Ground state of 3 logarithmic charges on the half-line x > −3 beside 2 fixed charges

3 classical unit charges move on the half-line x > −3, with the pair energy −ln|x − x′|. Each also has the energy U(x) = (1/2)x − 5 ln|x + 3| − (3/2) ln|x|, from a uniform field, a charge 5 fixed at −3 and a charge 3/2 fixed at 0. Find the lowest energy E₀, and how many charges lie on each side of 0.

Bounds, including the cost of any other n, are rounded outwards (lower ones down, upper ones up). Gaps come from the printed bounds.

With the order fixed, and the number n of charges left of 0, every term is convex, so the energy lies above its tangent plane and a stationary point is that sector's minimum. Following Stieltjes, let y = Π(x − x_i). The force on x_i from the other mobile charges is y″/(2y′), and must equal U′ = 1/2 − 5/(x + 3) − (3/2)/x. So (x² + 3x)y″ + (−x² + 10x + 9)y′ vanishes at all 3 zeros of y, and is a multiple of y. The leading power fixes the factor as −3x + λ, with λ still free.

Moving −3xy to the left leaves a tridiagonal eigenvalue problem for λ:
1 ↦ 3x
x ↦ 2x² + 10x + 9
x² ↦ x³ + 22x² + 24x
x³ ↦ 36x³ + 45x²
The leading minors of λ minus this matrix, by the three-term recursion, are
λ
λ² − 10λ − 27
λ³ − 32λ² + 145λ + 594
λ⁴ − 68λ³ + 1252λ² − 4176λ − 20169

The last has 4 real roots. Each gives a y with a different n, as isolating its zeros in interval arithmetic shows, so every sector is covered. Σx and E use the unrounded zeros.
λ | Σx | zeros | n | E, at least
−2.567 | 38.567 | 6.547, 12.175, 19.846 | 0 | −38.641743
8.864 | 27.136 | −0.877, 10.021, 17.992 | 1 | −33.2467
22.753 | 13.247 | −1.322, −0.544, 15.113 | 2 | −23.8185
38.95 | −2.95 | −1.633, −0.94, −0.377 | 3 | −9.9395
Each sector attains its E, so −38.641743 ≤ E₀ ≤ −38.641742, with n = 0. Any other n costs at least 5.3 more. For n = 0, y ≈ x³ − 38.57x² + 451.3x − 1582.

Cluster bounds, for comparison. Averaging over all subsets of m charges, E is 6/(m(m − 1)) times the mean energy of a subset in the weaker field tU, with t = (m − 1)/2. The same equation gives a subset's minimum. The last column is the gap per pair, relative to the unit coupling.
m | t | best positions | minimum | factor | lower bound | gap
2 | 1/2 | 7.401, 18.307 | −13.14633 | 3 | −39.439 | 27%